Bounds on ground-state correlations in the ionic Hubbard model on the two-leg ladder at n = 1

Spin-½ electrons move on an infinite one-dimensional lattice with sites A, B, C and D in each cell. Each cell's bonds, with the far end's cell offset in brackets, are of two types:
  α (legs): A–C, B–D, C–A(1), D–B(1), with t = 1
  β (rungs): A–B, C–D, with t = 0.7
Each site has three bonds.

  H = −Σ_bonds t T_ij + Σ_sites [(U/2) q_i² + ε q_i],

with T_ij = Σ_σ (c†_iσ c_jσ + h.c.) and q_i = n_i − 1. Here U = 4; ε = 2 on A and D; ε = −2 on B and C. There is n = 1 electron per site, and e is the ground-state energy per site. What can be proved about ⟨q(A0)⟩ and ⟨S(A0)·S(C0)⟩, with S_i the spin at i, and about other local means, in any ground state averaged over the translations and point symmetries of H? Sites are named by position, so B1 is site B of cell 1.

Bounds and proved ranges are rounded outwards (lower ends down, upper ends up). Percentages and ratios come from the printed numbers.

Averaging also over spin rotations and the particle–hole symmetry changes none of the means bounded here. The state's expectation values (moments) have the given density, and obey four more kinds of constraint. Minimizing and maximizing a mean over all symmetric moments that do so is a semidefinite program, whose dual certifies the range.

Positivity: ⟨O†O⟩ ≥ 0 for every O on one bond, and for all linear combinations of the following. Operators are taken from windows: those of radius 0 to 4, counted in bonds, around the sites A0 C0 hold 2, 6, 10, 14 and 18 sites. The largest supplies c_i; b_i. That of radius 1 supplies S_i; {n_i, n_i²}; c_i c_i; c†_i c_j; c_i c_j; q_i c_j; S_i c_j; c†_i c_j c_j; S_i S_j; S_i c_l. Here a pair i, j is a bond; l is two bonds from i; b_iσ = (2n_i,−σ − 1)c_iσ. Adjoints and all spin components are included. Positivity is also imposed for all O on the sites A0 B0 C0 D0. These involve 823 moments and give e ≥ −1.0859.

Energy: a ground state lies below every trial state. Uncorrelated sites, filled at random so as to minimize just the on-site terms, have energy 0. A Hartree–Fock state with no appreciable local spins and about equal densities on equivalent sites gives e ≤ −0.9982. Matrix-product states of bond dimension 16, 40 and 100 give e ≤ −1.0499, −1.0657 and −1.0683. So the moments' energy is held below −1.0683.

Stationarity: ⟨[H, O]⟩ = 0 for every number-conserving O. A search among O of low degree gave 32 independent equations with no new moments, raising the bound to −1.0848. Of four simple examples, the three most violated without stationarity follow. We write P_ij = c†_i↑ c†_i↓ c_j↓ c_j↑ + h.c., X_ij = Σ_σ (c†_iσ c_jσ + h.c.)(n_i,−σ − ½), Y_ij = Σ_σ (c†_iσ c_jσ + h.c.)(n_i,−σ − n_j,−σ)², S_ij = ½ c†_i σ c_j + h.c. (σ being the Pauli matrices) and R_kij = c†_k↑ c†_k↓ (c_i↓ c_j↑ + c_j↓ c_i↑) + h.c.
O = Σ_σ c†_iσ c_jσ − h.c., with i = C1, j = A1, gives after merging equivalent terms
  −2⟨q(A1)⟩ + 2⟨q(B1)⟩ − 4⟨T(A1,C1)⟩ − 4⟨X(A1,C1)⟩ + 4⟨X(C1,A1)⟩ − 0.7⟨T(A1,D1)⟩ + 0.7⟨T(B1,C1)⟩ − ⟨T(A1,A2)⟩ + ⟨T(C0,C1)⟩ = 0.
From the best trial state's unrounded means these terms are about 1.01916, 1.01916, −4.03972, 1.32484, 1.32484, −0.12753, −0.12753, −0.19593 and −0.19593, with sum 0.00136. Without stationarity, the moments found at the lowest and highest ⟨q(A0)⟩ make it 0.67 and −0.68.
O = Σ_σ c†_iσ c_jσ − h.c., with i = B0, j = A0, gives after merging equivalent terms
  −1.4⟨q(A0)⟩ + 1.4⟨q(B0)⟩ − 4⟨T(A0,B0)⟩ − 4⟨X(A0,B0)⟩ + 4⟨X(B0,A0)⟩ − 2⟨T(A0,D0)⟩ + 2⟨T(B0,C0)⟩ = 0.
From the best trial state's unrounded means these terms are about 0.71, 0.71, −1.76, 0.53, 0.53, −0.36 and −0.36, which cancel to two decimals. Without stationarity, the moments found at the lowest and highest ⟨q(A0)⟩ make it 0.30 and −0.32.
O = Σ_σ (n_i,−σ − ½) c†_iσ c_jσ − h.c., with i = C1, j = A1, gives after merging equivalent terms
  −1 + 2⟨q(B1)²⟩ − ⟨q(A1) q(C1)⟩ + 4⟨S(A1)·S(C1)⟩ + 2⟨P(A1,C1)⟩ − 4⟨X(C1,A1)⟩ + 2⟨Y(A1,C1)⟩ + 0.7⟨X(B1,C1)⟩ + ⟨X(C0,C1)⟩ − 0.35⟨q(C1) T(A1,D1)⟩ + 1.4⟨S(C1)·S(A1,D1)⟩ + 0.7⟨R(C1,A1,D1)⟩ − 0.5⟨q(C1) T(A1,A2)⟩ + 2⟨S(C1)·S(A1,A2)⟩ + ⟨R(C1,A1,A2)⟩ = 0.
Without stationarity, the moments found at the lowest and highest ⟨q(A0)⟩ make it 0.23 and −0.22.

Stability: the state is a ground state of H − μN for some chemical potential μ, so ⟨O†[H − μN, O]⟩ ≥ 0. This is imposed for linear combinations of one-site operators from the window of radius 1. Particle–hole symmetry allows μ = 0, so they may add or remove particles. For Hermitian O it is the sum rule ⟨[O, [H, O]]⟩ ≥ 0:
  O = q(A0) gives 0.7⟨T(A0,B0)⟩ + 2⟨T(A0,C0)⟩ ≥ 0.

The table has the proved ranges as constraints are added, and then as some are weakened again.
constraints | ⟨q(A0)⟩ | ⟨S(A0)·S(C0)⟩ | seconds
single bonds and energy | −0.918 to 0.287 | −0.715 to 0.082 | 0.1
positivity and energy | −0.579 to −0.364 | −0.219 to −0.104 | 7
+ stationarity | −0.524 to −0.440 | −0.196 to −0.114 | 7
+ stability | −0.524 to −0.440 | −0.196 to −0.114 | 7
all four, with the mean-field ceiling −0.9982 | −0.556 to −0.349 | −0.256 to −0.067 | 7
no energy ceiling | −0.556 to −0.278 | −0.285 to −0.028 | 7
no energy ceiling and no stability | −0.623 to 0.930 | −0.369 to 0.250 | 6
For ⟨q(A0)⟩, stationarity narrows the range by 61%. With no ceiling it is 3.3 times as wide, and there stability cuts 82% of the range. For ⟨S(A0)·S(C0)⟩, stationarity narrows the range by 29%. With no ceiling it is 3.1 times as wide, and there stability cuts 58% of the range.

With all constraints, the proved ranges are these, beside uncertified values.
mean | bonds apart | proved range | best trial state | mean field
⟨q(A0)⟩ | 0 | −0.524 to −0.440 | −0.510 | −0.586
⟨T(A0,B0)⟩ | 1 | 0.295 to 0.589 | 0.439 | 0.478
⟨T(A0,C0)⟩ | 1 | 0.954 to 1.062 | 1.010 | 1.003
⟨S(A0)·S(C0)⟩ | 1 | −0.196 to −0.114 | −0.140 | −0.094
⟨S(A0)·S(B0)⟩ | 1 | −0.105 to 0.025 | −0.025 | −0.021
⟨q(A0) q(B0)⟩ | 1 | −0.336 to −0.174 | −0.281 | −0.372
⟨q(A0) q(C0)⟩ | 1 | −0.402 to −0.290 | −0.364 | −0.469
⟨P(A0,B0)⟩ | 1 | −0.008 to 0.039 | 0.016 | 0.029
⟨P(A0,C0)⟩ | 1 | 0.057 to 0.087 | 0.071 | 0.126

The sign of the spin correlation is antiferromagnetic for ⟨S(A0)·S(C0)⟩, and left open for ⟨S(A0)·S(B0)⟩. The ranges prove, for instance, ⟨T(A0,C0)⟩ > ⟨T(A0,B0)⟩, ⟨S(A0)·S(B0)⟩ > ⟨S(A0)·S(C0)⟩ and ⟨P(A0,C0)⟩ > ⟨P(A0,B0)⟩. They exclude the mean-field value of ⟨q(A0)⟩, ⟨S(A0)·S(C0)⟩, ⟨q(A0) q(B0)⟩, ⟨q(A0) q(C0)⟩ and ⟨P(A0,C0)⟩. The energy itself is known to 1.5% of the 1.0683 gained over the uncorrelated sites: −1.0848 ≤ e ≤ −1.0683.